Ground-state bootstrap of a triangle of double wells

On the whole of ℝ³, with ħ = 1, H = ½(p_x² + p_y² + p_z²) + V and
  V = −(x² + y² + z²) + (x⁴ + y⁴ + z⁴) + 0.5[(x² − y²)² + (x² − z²)² + (y² − z²)²].
Bound the ground energy E₀ on both sides.

Bounds, including derived ones, are rounded outwards (lower ones down, upper ones up). Widths, growth factors and percentages come from the printed numbers, and keep two significant digits.

Expanded, V = 2x⁴ − x²y² − x²z² + 2y⁴ − y²z² + 2z⁴ − x² − y² − z². The ground state is invariant under z → −z, y → −y, x → −x, (y, z) → (z, y) and (x, y) → (y, x). The partial derivatives of V are
  V_x = 8x³ − 2xy² − 2xz² − 2x
  V_y = −2x²y + 8y³ − 2yz² − 2y
  V_z = −2x²z − 2y²z + 8z³ − 2z
Stationarity, ⟨[H, O]⟩ = 0, gives
  O = xp_x: ⟨p_x²⟩ = 8⟨x⁴⟩ − 2⟨x²y²⟩ − 2⟨x²z²⟩ − 2⟨x²⟩
So E₀ = ⟨ε⟩, with ε = 6x⁴ − 3x²y² − 3x²z² + 6y⁴ − 3y²z² + 6z⁴ − 2x² − 2y² − 2z².

Every state has ⟨O†O⟩ ≥ 0, and the ground state also has ⟨O†[H, O]⟩ ≥ 0, as O cannot lower its energy. For O = ∂_x + W, with a polynomial W, these are ⟨P⟩ ≥ 0 and ⟨N⟩ ≥ 0, where
  P = xV_x + W² − W_x, N = ½V_xx − 2WV_x + 0.5|∇W|², and likewise in the other variables.

From below:
  O = ∂_x + 0.8x: P₁ = 8x⁴ − 2x²y² − 2x²z² − 1.36x² − 0.8
  O = ∂_y + 0.8y: P₂ = −2x²y² + 8y⁴ − 2y²z² − 1.36y² − 0.8
  O = ∂_z + 0.8z: P₃ = −2x²z² − 2y²z² + 8z⁴ − 1.36z² − 0.8
  ε − 0.5P₁ − 0.5P₂ − 0.5P₃ = 2x⁴ − x²y² − x²z² + 2y⁴ − y²z² + 2z⁴ − 1.32x² − 1.32y² − 1.32z² + 1.2
This equals −0.16 + vᵀGv, where the positive pivots of G's Gaussian elimination show that it is a sum of squares:
  v = (z², y², x², 1), G = [2, −0.5, −0.5, −0.66; −0.5, 2, −0.5, −0.66; −0.5, −0.5, 2, −0.66; −0.66, −0.66, −0.66, 1.36], pivots ≈ 2.0, 1.9, 1.7, 0.053
Hence E₀ ≥ −0.16.

From above:
  O = ∂_x + 4.3x: N₄ = −68.8x⁴ + 17.2x²y² + 17.2x²z² + 29.2x² − y² − z² + 8.245
  O = ∂_y + 4.3y: N₅ = 17.2x²y² − 68.8y⁴ + 17.2y²z² − x² + 29.2y² − z² + 8.245
  O = ∂_z + 4.3z: N₆ = 17.2x²z² + 17.2y²z² − 68.8z⁴ − x² − y² + 29.2z² + 8.245
  −ε − 0.1N₄ − 0.1N₅ − 0.1N₆ = 0.88x⁴ − 0.44x²y² − 0.44x²z² + 0.88y⁴ − 0.44y²z² + 0.88z⁴ − 0.72x² − 0.72y² − 0.72z² − 2.4735
This equals −3.4 + vᵀGv:
  v = (z², y², x², 1), G = [0.88, −0.22, −0.22, −0.36; −0.22, 0.88, −0.22, −0.36; −0.22, −0.22, 0.88, −0.36; −0.36, −0.36, −0.36, 0.9265], pivots ≈ 0.88, 0.83, 0.73, 0.043
Hence E₀ ≤ 3.4.

Give weight 1 to x, y and z and weight 2 to each momentum. Both conditions, for all O up to a total weight, and stationarity, for products of two such O, form a semidefinite program in the moments. Its least and greatest ⟨H⟩ bound E₀, and its duals are checked exactly. The width between the bounds is relative to the zero-point energy, E₀ − min V ≈ 2.28.

constraints | free moments | lower | upper | width | seconds
⟨V⟩ with position moments only | 3 | −0.7501 | none | — | 0.02
weight 2, without ⟨O†[H, O]⟩ ≥ 0 | 3 | −0.11 | none | — | 0.03
weight 2 (13 operators) | 3 | −0.11 | 3.31 | 1.5 | 0.04
weight 3 (32 operators) | 7 | 1.493 | 1.91 | 0.18 | 0.1
weight 4 (71 operators) | 13 | 1.52750 | 1.546 | 0.0081 | 0.2
weight 5 (140 operators) | 22 | 1.528027 | 1.52819 | 7.1×10⁻⁵ | 0.5
weight 6 (259 operators) | 36 | 1.52804859 | 1.5280500 | 6.2×10⁻⁷ | 1
weight 7 (448 operators) | 56 | 1.52804878 | 1.52804880 | 8.8×10⁻⁹ | 5

Trial states give E₀ ≤ 1.5359 (Hartree product) and E₀ ≤ 1.52804880 (24 oscillator states a variable). The bootstrap's upper bound passes the first at weight 5.

With constraints left out at weight 5, each bound's distance from the opposite end of the best interval, [1.52804878, 1.52804880], grows by the factor in brackets:

restriction | lower | upper
momenta appear in no product | 1.481 (×2200) | 2.61 (×7700)
no product of two momenta | 1.52756 (×22) | 1.5327 (×33)
no O above weight 2 mixes variables | 1.5203 (×360) | 1.579 (×360)
⟨O†O⟩ only without momenta | 1.5206 (×340) | 1.542 (×99)
⟨O†O⟩ only to weight 4 | 1.527991 (×2.7) | 1.5322 (×29)

The same constraints bound other means. The further columns are uncertified.

mean of | certified at weight 5 | a loose optimum at weight 2, without ⟨O†[H, O]⟩ ≥ 0 | Hartree product state
x² | [0.30786, 0.30794] | 0.65 | 0.31
x²y² | [0.10033, 0.10046] | 0.42 | 0.093
x⁴ | [0.23768, 0.23777] | 0.42 | 0.23
p_x² | [0.88438, 0.88447] | 0.39 | 0.89

O = x − 0.14x³ + 0.04xy² + 0.04xz² has zero mean, ⟨O[H, O]⟩ ≤ 0.4142 and ⟨O²⟩ ≥ 0.2612, so E₁ − E₀ ≤ 1.586 (diagonalization gives 1.582). A Gaussian with variances 0.27, 0.27 and 0.27 gives E₀ ≤ 1.673, above the best upper bound by 6.4% of the zero-point energy. The harmonic approximation min V + ½Σω, with min V ≈ −0.75 and ω ≈ 2.00, 3.16, 3.16, gives 3.41, which is provably too high.